H₄³⁺ as a tall trigonal pyramid: a lower bound from the local energy, built term by term

An electron moves around these fixed nuclei, with positions (x, y, z) in bohr:
  1: charge 1 at (0, 0, 1.35)
  2: charge 1 at (0.83, 0, −0.45)
  3: charge 1 at (−0.42, 0.72, −0.45)
  4: charge 1 at (−0.42, −0.72, −0.45)
E is the ground-state energy. In atomic units, without the constant repulsion between the nuclei, H = −∇²/2 + V, where V is the sum over the nuclei of −(charge)/(distance from the nucleus). Write Δ for ∇².
A variational calculation with many Gaussians gives E ≈ −2.6558 (computed). The task is to prove a lower bound without a basis set.

Terms that are alike share a coefficient, and are written as sums:
  Σ is over all the nuclei
  Σ_A is over nucleus 1
  Σ_B is over nuclei 2, 3 and 4
  Σ_K is over the pairs (2, 3), (2, 4) and (3, 4), 1.4 apart
  Σ_L is over the pairs (1, 2), (1, 3) and (1, 4), 2.0 apart
  Σ_T is over the triple (2, 3, 4)
  Σ_U is over the triples (1, 2, 3), (1, 2, 4) and (1, 3, 4)
Inside a sum, a, b and d are the electron's distances from the first, second and third nucleus. So |∇a| = 1 and Δa = 2/a, and c = ∇a·∇b is the cosine of the angle between the directions to the two nuclei. Also r² = x² + y² + z².

The local energy of φ = exp(−S) is
  W = Hφ/φ = V + ΔS/2 − |∇S|²/2.
For any state ψ, integration by parts gives ⟨ψ|H − W|ψ⟩ = ∫|∇ψ − ψ∇φ/φ|²/2 ≥ 0, so E ≥ inf W (Barta's inequality). Here S must be finite inside the region. It may have cusps, but no kink across a surface, which would add a delta function to W. W is concave in the coefficients of S, so optimizing them is a convex problem with one constraint for each configuration, and only a few constraints are active. Adding a multiple of f to S changes W at the rate Δf/2 − ∇S·∇f. It can raise the best bound by at most its coefficient times the sum of these rates, weighted by the active constraints' Lagrange multipliers. Limits are for ε → 0⁺. Where W diverges, the constraint is that its leading coefficient is not negative, and the rates are those of that coefficient. The rates use the printed coefficients. Multipliers and optimized values are only computed. The multipliers add up to 1, apart from those where W diverges, and negligible ones are left out. “Proved” means that W ≥ the bound was verified for all configurations by interval arithmetic on boxes, with 1/r as a coordinate far away, and with each pole bounded through its coefficient. Proved bounds are rounded down, and the gaps and their percentages come from the bounds and E as printed.

Start with S = α Σ_A(a) + β Σ_B(a), a product of orbitals on all the nuclei. W's poles at the nuclei must not be negative, so α ≥ 1 and β ≥ 1. But far away all the ∇a are parallel, so |∇S|² tends to at least 16, and the best bound is only −8. S needs each cusp only near its own nucleus.

Each new term comes from a scan of simple ones, with additive constants sized from the variational calculation. Every candidate in turn is added, with all the coefficients roughly optimized, and one is picked by how close its bound comes to the computed E, with a penalty for a long formula. The other candidates shown are sampled afterwards, favouring those that gain, but leaving out any that beat it or nearly tie. Pairs of the candidates shown are tried too, though some may be skipped. A pair is kept only if it looks clearly better than those tried that include the term picked and have no tiny coefficient. The search also tries dropping a term that it added earlier, or changing any additive constant in it. These tries are reported only when they are adopted.

Round 1. About 140 candidates are tried for a term γf, including these:
  f = Σ_L(1/(3 + ab)), Δf = Σ_L(−2a/(b(3 + ab)²) − 2b/(a(3 + ab)²) − 2c/(3 + ab)² + 2a²/(3 + ab)³ + 2b²/(3 + ab)³ + 4abc/(3 + ab)³).
  f = Σ_K((a − b)⁴), Δf = Σ_K(8(a − b)³/a − 8(a − b)³/b + 24(1 − c)(a − b)²).
  f = Σ_U(abd/(a + b + d)³).
  f = ln(Σ(1/(5 + a)²)), for which, with m for the sum, ∇m = Σ((−2/(5 + a)³)∇a), Δm = Σ(6/(5 + a)⁴ − 4/(a(5 + a)³)) and Δf = Δm/m − |∇m|²/m².
  f = Σ_L(ab/(0.3 + a + b)), Δf = Σ_L(2a/(b(0.3 + a + b)) + 2b/(a(0.3 + a + b)) + 2c/(0.3 + a + b) − 2a(2 + c)/(0.3 + a + b)² − 2b(2 + c)/(0.3 + a + b)² + 4ab(1 + c)/(0.3 + a + b)³).
  f = ln(0.7 Σ_A(exp(−a)) + Σ_B(exp(−a))).
With all the coefficients optimized again:
  f | best γ | bound
  Σ_L(1/(3 + ab)) | −7.4 | −3.42
  Σ_K((a − b)⁴) | −0.026 | −4.36
  Σ_U(abd/(a + b + d)³) | 7.4 | −3.43
  ln(Σ(1/(5 + a)²)) | −12 | −2.91
  Σ_L(ab/(0.3 + a + b)) | 1.3 | −3.37
  ln(0.7 Σ_A(exp(−a)) + Σ_B(exp(−a))) | −1.5 | −2.73
Keep ln(0.7 Σ_A(exp(−a)) + Σ_B(exp(−a))), so that S = α Σ_A(a) + β Σ_B(a) + γ ln(0.7 Σ_A(exp(−a)) + Σ_B(exp(−a))).
With γ = −1.47, β = 0.138 and α = 0.094, E ≥ −2.733 is proved, which leaves a gap of 0.077 to the computed E.
At the optimum, the active constraints are:
  (1) (−0.01, 0, −1.14), 1.1 from nuclei 2, 3 and 4: multiplier 0.65
  (2) (0, 0, 0.16), 1.0 from nuclei 2, 3 and 4: multiplier 0.22
  (3) (0, 0, 1.6), 0.25 from nucleus 1: multiplier 0.13

Round 2. About 120 candidates are tried for a term δf, including these:
  f = Σ_U(abd/(a + b + d)²).
  f = Σ_K(ab/(a + b)), Δf = Σ_K(2a/(b(a + b)) + 2b/(a(a + b)) + 2c/(a + b) − 2a(2 + c)/(a + b)² − 2b(2 + c)/(a + b)² + 4ab(1 + c)/(a + b)³).
  f = Σ_B(√(1 + a²)), Δf = Σ_B(3/√(1 + a²) − a²/((1 + a²)√(1 + a²))).
  f = z/(3 + r²), Δf = 8r²z/(3 + r²)³ − 10z/(3 + r²)².
  f = Σ_L((a − b)⁴), Δf = Σ_L(8(a − b)³/a − 8(a − b)³/b + 24(1 − c)(a − b)²).
  f = Σ_K(ab/(0.3 + a + b)), Δf = Σ_K(2a/(b(0.3 + a + b)) + 2b/(a(0.3 + a + b)) + 2c/(0.3 + a + b) − 2a(2 + c)/(0.3 + a + b)² − 2b(2 + c)/(0.3 + a + b)² + 4ab(1 + c)/(0.3 + a + b)³).
  f = Σ_T(ln(a + b + d)).
With all the coefficients optimized again:
  f | rates at (1), (2), (3) | weighted sum | best δ | bound
  Σ_U(abd/(a + b + d)²) | −0.125, −0.148, 1.03 | 0.020 | no gain (meaning under about 1% of what is left to gain)
  Σ_K(ab/(a + b)) | −0.50, 0.18, −2.0 | −0.55 | −0.056 | −2.720
  Σ_B(√(1 + a²)) | 0.64, 1.8, −3.5 | 0.36 | 0.13 | −2.702
  z/(3 + r²) | 0.36, −0.29, −0.19 | 0.15 | 0.025 | −2.728
  Σ_L((a − b)⁴) | −7.8, 1.5, −300 | −44 | −0.00067 | −2.723
  Σ_K(ab/(0.3 + a + b)) | −0.41, 0.27, −2.0 | −0.47 | −0.064 | −2.722
  Σ_T(ln(a + b + d)) | −0.10, 0.41, −0.68 | −0.063 | −0.061 | −2.729
Keep Σ_B(√(1 + a²)), so that S = α Σ_A(a) + β Σ_B(a) + γ ln(0.7 Σ_A(exp(−a)) + Σ_B(exp(−a))) + δ Σ_B(√(1 + a²)).
With δ = 0.13, γ = −1.56, β = 0.01 and α = 0.095, E ≥ −2.704 is proved, which leaves a gap of 0.048.

Round 3. About 120 candidates are tried for a term ηf, including these:
  f = ln(1.5 Σ_A(exp(−2a)) + Σ_B(exp(−2a))).
  f = Σ_K((a − b)⁴).
  f = ln(Σ(exp(−2a))), for which, with m for the sum, ∇m = Σ((−2 exp(−2a))∇a), Δm = Σ((4 − 4/a) exp(−2a)) and Δf = Δm/m − |∇m|²/m².
  f = ln(2 Σ_A(exp(−1.2a)) + Σ_B(exp(−1.2a))).
  f = Σ_B(ln(0.3 + a)), Δf = Σ_B(2/(a(0.3 + a)) − 1/(0.3 + a)²).
  f = Σ_T(abd/(a + b + d)²).
With all the coefficients optimized again:
  f | best η | bound
  ln(1.5 Σ_A(exp(−2a)) + Σ_B(exp(−2a))) | 0.088 | −2.688
  Σ_K((a − b)⁴) | −0.0015 | −2.698
  ln(Σ(exp(−2a))) | 0.12 | −2.689
  ln(2 Σ_A(exp(−1.2a)) + Σ_B(exp(−1.2a))) | −0.071 | −2.701
  Σ_B(ln(0.3 + a)) | 0.042 | −2.701
  Σ_T(abd/(a + b + d)²) | −0.065 | −2.700
Keep ln(1.5 Σ_A(exp(−2a)) + Σ_B(exp(−2a))), so that S = α Σ_A(a) + β Σ_B(a) + γ ln(0.7 Σ_A(exp(−a)) + Σ_B(exp(−a))) + δ Σ_B(√(1 + a²)) + η ln(1.5 Σ_A(exp(−2a)) + Σ_B(exp(−2a))).
With η = 0.09, δ = 0.13, γ = −1.88, β = −0.0327 and α = 0.076, E ≥ −2.69 is proved, which leaves a gap of 0.034.
At the optimum, the active constraints are:
  (1) (0, 0, −0.1), 0.90 from nuclei 2, 3 and 4: multiplier 0.41
  (2) (0, 0, 2), 0.65 from nucleus 1: multiplier 0.19
  (3) (−0.4, 0.7, −1), 0.55 from nucleus 3: multiplier 0.18
  (4) (−0.47, 0.81, −0.73), 0.30 from nucleus 3: multiplier 0.12
  (5) (0.5, 0.8, 1.3), 0.94 from nucleus 1: multiplier 0.1

Round 4. About 110 candidates are tried for a term ζf, including these:
  f = Σ_L(a/(3 + b)), Δf = Σ_L(2/(a(3 + b)) − 2a/(b(3 + b)²) − 2c/(3 + b)² + 2a/(3 + b)³).
  f = Σ_K(ln(0.3 + (a − b)²)), Δf = Σ_K(4(a − b)/(a(0.3 + (a − b)²)) − 4(a − b)/(b(0.3 + (a − b)²)) + 4(1 − c)/(0.3 + (a − b)²) + 8(a − b)²(c − 1)/(0.3 + (a − b)²)²).
  f = Σ_L((a − b)⁴).
  f = Σ_K(ab/(a + b)).
  f = Σ_A(ln(3 + a²)), Δf = Σ_A(6/(3 + a²) − 4a²/(3 + a²)²).
With all the coefficients optimized again:
  f | rates at (1), (2), (3), (4), (5) | weighted sum | best ζ | bound
  Σ_L(a/(3 + b)) | 0.69, −0.23, −0.84, −1.1, 0.013 | −0.043 | −0.033 | −2.688
  Σ_K(ln(0.3 + (a − b)²)) | 25, 3.1, −0.90, −4.2, 0.18 | 10 | 0.0020 | −2.678
  Σ_L((a − b)⁴) | 15, −84, −40, −88, 6.9 | −27 | −0.00048 | −2.683
  Σ_K(ab/(a + b)) | 0.39, −2.3, −0.31, 1.6, −1.4 | −0.28 | −0.014 | −2.686
  Σ_A(ln(3 + a²)) | 0.64, 0.049, −0.66, −0.66, 0.086 | 0.082 | 0.17 | −2.680
Keep Σ_K(ln(0.3 + (a − b)²)), so that S = α Σ_A(a) + β Σ_B(a) + γ ln(0.7 Σ_A(exp(−a)) + Σ_B(exp(−a))) + δ Σ_B(√(1 + a²)) + η ln(1.5 Σ_A(exp(−2a)) + Σ_B(exp(−2a))) + ζ Σ_K(ln(0.3 + (a − b)²)).
With ζ = 0.002, η = 0.07, δ = 0.14, γ = −1.84, β = −0.041 and α = 0.074, E ≥ −2.679 is proved, which leaves a gap of 0.023.
At the optimum, the active constraints are:
  (1) (−0.26, 0.21, −0.02), 0.69 from nucleus 3: multiplier 0.26
  (2) (−0.39, 0.49, −1.08), 0.67 from nucleus 3: multiplier 0.22
  (3) (−1.12, 0.35, 0.09), 0.96 from nucleus 3: multiplier 0.22
  (4) (0.5, 0.9, 1.1), 1.1 from nucleus 1: multiplier 0.22
  (5) (−0.47, 0.8, −0.59), 0.17 from nucleus 3: multiplier 0.08

Round 5. About 100 candidates are tried for a term κf, including these:
  f = Σ_A(√(1 + a²)), Δf = Σ_A(3/√(1 + a²) − a²/((1 + a²)√(1 + a²))).
  f = Σ_L(1/(3 + ab)).
  f = Σ_L((a − b)³), Δf = Σ_L(−6a²/b + 30a + 6b²/a − 30b − 12ac + 12bc).
  f = z/√(1 + r²), Δf = 3r²z/((1 + r²)²√(1 + r²)) − 5z/((1 + r²)√(1 + r²)).
With all the coefficients optimized again:
  f | rates at (1), (2), (3), (4), (5) | weighted sum | best κ | bound
  Σ_A(√(1 + a²)) | 1.04, −0.953, 0.0731, 0.132, −0.906 | 0.033 | 0.10 | −2.6751
  Σ_L(1/(3 + ab)) | −0.22, 0.21, 0.17, 0.22, −0.56 | 0.03 | 0.19 | −2.6757
  Σ_L((a − b)³) | 12, −13, 5.9, −2.8, −60 | −3.9 | −0.00020 | −2.6777
  z/√(1 + r²) | −0.45, 0.80, −0.33, −0.36, 0.69 | −0.038 | −0.022 | −2.6777
Keep Σ_A(√(1 + a²)), so that S = α Σ_A(a) + β Σ_B(a) + γ ln(0.7 Σ_A(exp(−a)) + Σ_B(exp(−a))) + δ Σ_B(√(1 + a²)) + η ln(1.5 Σ_A(exp(−2a)) + Σ_B(exp(−2a))) + ζ Σ_K(ln(0.3 + (a − b)²)) + κ Σ_A(√(1 + a²)).
With κ = 0.1, ζ = 0.0024, η = 0.08, δ = 0.15, γ = −1.885, β = −0.0536 and α = −0.023, E ≥ −2.6754 is proved, which leaves a gap of 0.020.
At the optimum, the active constraints are:
  (1) (−0.57, 0.55, −1.25), 0.83 from nucleus 3: multiplier 0.39
  (2) (−0.31, 0.22, 0.07), 0.73 from nucleus 3: multiplier 0.35
  (3) (−0.83, 0, 0.91), 0.94 from nucleus 1: multiplier 0.19
  (4) (−0.45, 0.76, −0.52), 0.086 from nucleus 3: multiplier 0.04
  (5) (−1.3, 0.5, 0), 1.0 from nucleus 3: multiplier 0.03

Round 6. About 100 candidates are tried for a term νf, including these:
  f = ln(Σ(1/(2 + a²))), for which, with m for the sum, ∇m = Σ((−2a/(2 + a²)²)∇a), Δm = Σ(8a²/(2 + a²)³ − 6/(2 + a²)²) and Δf = Δm/m − |∇m|²/m².
  f = z/(1 + r²)², Δf = 24r²z/(1 + r²)⁴ − 20z/(1 + r²)³.
  f = z/(3 + r²)², Δf = 24r²z/(3 + r²)⁴ − 20z/(3 + r²)³.
  f = Σ_L(1/(1 + ab)), Δf = Σ_L(−2a/(b(1 + ab)²) − 2b/(a(1 + ab)²) − 2c/(1 + ab)² + 2a²/(1 + ab)³ + 2b²/(1 + ab)³ + 4abc/(1 + ab)³).
With all the coefficients optimized again:
  f | rates at (1), (2), (3), (4), (5) | weighted sum | best ν | bound
  ln(Σ(1/(2 + a²))) | 0.37, −0.41, 0.19, −0.27, 0.47 | 0.040 | 0.11 | −2.6717
  z/(1 + r²)² | −0.16, −0.83, 0.087, 0.073, −0.045 | −0.33 | −0.0059 | −2.6739
  z/(3 + r²)² | 0.012, −0.083, −0.035, 0.064, −0.016 | −0.029 | −0.10 | −2.6734
  Σ_L(1/(1 + ab)) | 0.84, −0.54, 0.46, −12, 0.72 | −0.23 | −0.024 | −2.6728
Keep ln(Σ(1/(2 + a²))), so that S = α Σ_A(a) + β Σ_B(a) + γ ln(0.7 Σ_A(exp(−a)) + Σ_B(exp(−a))) + δ Σ_B(√(1 + a²)) + η ln(1.5 Σ_A(exp(−2a)) + Σ_B(exp(−2a))) + ζ Σ_K(ln(0.3 + (a − b)²)) + κ Σ_A(√(1 + a²)) + ν ln(Σ(1/(2 + a²))).
With ν = 0.11, κ = 0.14, ζ = 0.0025, η = 0.07, δ = 0.19, γ = −1.89, β = −0.0725 and α = −0.0483, E ≥ −2.6723 is proved, which leaves a gap of 0.017.
At the optimum, the active constraints are:
  (1) (−0.28, 0.25, −0.02), 0.65 from nucleus 3: multiplier 0.44
  (2) (−0.9, 0.8, −1.1), 0.81 from nucleus 3: multiplier 0.4
  (3) (0.5, 0.7, 1), 0.93 from nucleus 1: multiplier 0.09
  (4) (−0.45, 0.76, −0.55), 0.11 from nucleus 3: multiplier 0.04
  (5) (0, 0, 1.74), 0.39 from nucleus 1: multiplier 0.03

Round 7. About 90 candidates are tried for a term τf, including these:
  f = ln(1 + r²), Δf = 6/(1 + r²) − 4r²/(1 + r²)².
  f = Σ_K(ln(a² + b²)), Δf = Σ_K(12/(a² + b²) − 4a²/(a² + b²)² − 4b²/(a² + b²)² − 8abc/(a² + b²)²).
  f = z²/(1 + r²)², Δf = 2/(1 + r²)² − 28z²/(1 + r²)³ + 24r²z²/(1 + r²)⁴.
  f = Σ_U(1/(a + b + d)).
  f = Σ_L(a/(a + b)), Δf = Σ_L(2/(a(a + b)) − 2(2 + c)/(a + b)² − 2a/(b(a + b)²) + 4a(1 + c)/(a + b)³).
With all the coefficients optimized again:
  f | rates at (1), (2), (3), (4), (5) | weighted sum | best τ | bound
  ln(1 + r²) | 2.3, −1.2, −0.73, −0.62, −1.3 | 0.40 | 0.012 | −2.6679
  Σ_K(ln(a² + b²)) | 4.52, −3.84, −2.71, −0.488, −4.00 | 0.069 | no gain
  z²/(1 + r²)² | 0.78, 0.030, −0.056, −0.091, 0.041 | 0.35 | 0.0074 | −2.6697
  Σ_U(1/(a + b + d)) | −0.65, 0.39, 0.27, −0.50, 0.44 | −0.11 | −0.031 | −2.6688
  Σ_L(a/(a + b)) | −0.028, 0.15, 0.36, −2.9, 0.25 | −0.028 | no gain
Keep ln(1 + r²), so that S = α Σ_A(a) + β Σ_B(a) + γ ln(0.7 Σ_A(exp(−a)) + Σ_B(exp(−a))) + δ Σ_B(√(1 + a²)) + η ln(1.5 Σ_A(exp(−2a)) + Σ_B(exp(−2a))) + ζ Σ_K(ln(0.3 + (a − b)²)) + κ Σ_A(√(1 + a²)) + ν ln(Σ(1/(2 + a²))) + τ ln(1 + r²).
With τ = 0.012, ν = 0.14, κ = 0.16, ζ = 0.002, η = 0.05, δ = 0.208, γ = −1.85, β = −0.0854 and α = −0.066, E ≥ −2.6685 is proved, which leaves a gap of 0.013.

In all, S = −0.066 Σ_A(a) − 0.0854 Σ_B(a) − 1.85 ln(0.7 Σ_A(exp(−a)) + Σ_B(exp(−a))) + 0.208 Σ_B(√(1 + a²)) + 0.05 ln(1.5 Σ_A(exp(−2a)) + Σ_B(exp(−2a))) + 0.002 Σ_K(ln(0.3 + (a − b)²)) + 0.16 Σ_A(√(1 + a²)) + 0.14 ln(Σ(1/(2 + a²))) + 0.012 ln(1 + r²)
gives E ≥ −2.6685. The gap is 0.48% of the binding energy, −E.